Effective mass along ∇x from the ground state's density, in a square lattice with plane group p4mm

In the infinite continuum, H = −∇² + (∇²√ρ)/√ρ has ground state √ρ, where

ρ = 1 + 0.15 C₁ − 0.25 C₂ − 0.35 C₃
C₁ = cos x + cos y
C₂ = cos x cos y
C₃ = cos 2x cos 2y

For small k along ∇x the lowest band is φ|k|². Bound φ = m/m*, which is also a mean-field condensate's superfluid fraction at this density.

Bounds are rounded outwards (lower ones down, upper ones up). Percentages come from the printed numbers.

For periodic u, the state √ρ exp(iκ(x + u)) has energy κ²J, where J = ⟨ρ|∇(x + u)|²⟩ is a mean over the cell. The best u is exact to order κ², so φ = min J. Subdivision and a term-by-term estimate prove 0.1 ≤ ρ ≤ 1.51, so φ ≥ 0.1. By Cauchy–Schwarz, any conserved current also gives a lower bound. A uniform one gives φ ≥ 1/⟨1/ρ⟩ ≥ 0.87, and straight streamlines (Leggett) the mean of each line's harmonic mean, φ ≥ 0.91. At fixed x, ρ averages to 1 + 0.15 cos x, so the best u(x) gives the harmonic mean of that, φ ≤ 0.989.

Any u has a residual r = ∇·ρ∇(x + u), and correcting it would lower J by exactly ⟨r (−∇·ρ∇)⁻¹ r⟩. Replacing ρ there by its extremes puts the minimum between J − R/0.1 and J − R/1.51, where R = ⟨r (−∇²)⁻¹ r⟩. These 13 waves are needed, with −∇²f = tf:

wave | t | mean square
f₁ = sin x | 1 | 1/2
f₂ = sin x cos y | 2 | 1/4
f₃ = sin 2x cos 2y | 8 | 1/4
f₄ = sin 2x | 4 | 1/2
f₅ = sin 2x cos y | 5 | 1/4
f₆ = sin x cos 2y | 5 | 1/4
f₇ = sin 3x cos y | 10 | 1/4
f₈ = sin x cos 3y | 10 | 1/4
f₉ = sin 3x cos 2y | 13 | 1/4
f₁₀ = sin 2x cos 3y | 13 | 1/4
f₁₁ = sin 4x | 16 | 1/2
f₁₂ = sin 3x cos 3y | 18 | 1/4
f₁₃ = sin 4x cos 4y | 32 | 1/4

∇x·∇C₁ = −f₁, ∇x·∇C₂ = −f₂ and ∇x·∇C₃ = −2 f₃. So u = 0 has r = −0.15 f₁ + 0.25 f₂ + 0.7 f₃ and R = 0.15²×(1/2)/1 + 0.25²×(1/4)/2 + 0.7²×(1/4)/8 ≈ 0.03438, giving 0.656 ≤ φ ≤ 0.978, which gains nothing from below. Next vary u in f₁, f₂ and f₃.

−∇·(C₁∇f₁) = f₂ + f₄
−∇·(C₂∇f₁) = f₅
−∇·(C₃∇f₁) = (1/2) f₆ + (3/2) f₉
−∇·(C₁∇f₂) = (1/2) f₁ + (3/2) f₅ + (3/2) f₆
−∇·(C₂∇f₂) = f₃ + (1/2) f₄
−∇·(C₃∇f₂) = (1/2) f₂ + (1/2) f₇ − (1/2) f₈ + (3/2) f₁₂
−∇·(C₁∇f₃) = 3 f₅ + 3 f₆ + 5 f₉ + 5 f₁₀
−∇·(C₂∇f₃) = f₂ + 2 f₇ + 2 f₈ + 3 f₁₂
−∇·(C₃∇f₃) = 2 f₁₁ + 4 f₁₃

With coefficients c₁, c₂ and c₃, J = 1 + 0.15 c₁ − 0.125 c₂ − 0.35 c₃ + 0.5 c₁² + 0.075 c₁c₂ + 0.45625 c₂² − 0.125 c₂c₃ + 2 c₃². Near its minimum, u = −0.16 f₁ + 0.16 f₂ + 0.09 f₃ has J ≈ 0.9615 and
r = −0.002 f₁ + 0.0045 f₂ + 0.02 f₃ + 0.044 f₄ − 0.1165 f₅ − 0.1045 f₆ + 0.073 f₇ + 0.017 f₈ − 0.1515 f₉ − 0.0675 f₁₀ + 0.063 f₁₁ + 0.1515 f₁₂ + 0.126 f₁₃.
Then R ≈ 0.00272 (its largest parts being 25% from f₅, 20% from f₆ and 16% from f₉), so 0.934 ≤ φ ≤ 0.960. The best u has the symmetry of ∇x·∇ρ, and all such waves up to a cutoff give:

symmetrized waves in u | J ≤ | φ ≥ | φ ≤ | width/(1 − φ) | time
6 with t ≤ 8 | 0.960 | 0.942 | 0.959 | 39% | 1 ms
14 with t ≤ 17 | 0.9582 | 0.9497 | 0.9576 | 18% | 0.8 ms
32 with t ≤ 40 | 0.95690 | 0.95599 | 0.95684 | 2.0% | 1 ms
71 with t ≤ 89 | 0.956709 | 0.956638 | 0.956705 | 0.15% | 1 ms
158 with t ≤ 200 | 0.9566918 | 0.9566889 | 0.9566916 | 0.0062% | 3 ms
351 with t ≤ 445 | 0.95669100 | 0.95669096 | 0.95669100 | 9.2×10⁻⁵% | 10 ms

So 1.04526958 ≤ m*/m ≤ 1.04526963. Second order in ρ − 1 gives 1 − 0.03438, which is provably too high, by about 21% of 1 − φ.

Changing the modulation gives:

ρ | second order | certified φ
1 + 0.075 C₁ − 0.125 C₂ − 0.175 C₃ | 0.9914 | [0.9907, 0.9908]
1 − 0.075 C₁ + 0.125 C₂ + 0.175 C₃ | 0.9914 | [0.9916, 0.9917]
1 − 0.25 C₂ − 0.35 C₃ | 0.9769 | [0.9736, 0.9737]
1 + 0.15 C₁ − 0.35 C₃ | 0.9734 | [0.9720, 0.9721]
1 + 0.15 C₁ − 0.25 C₂ | 0.9809 | [0.9787, 0.9788]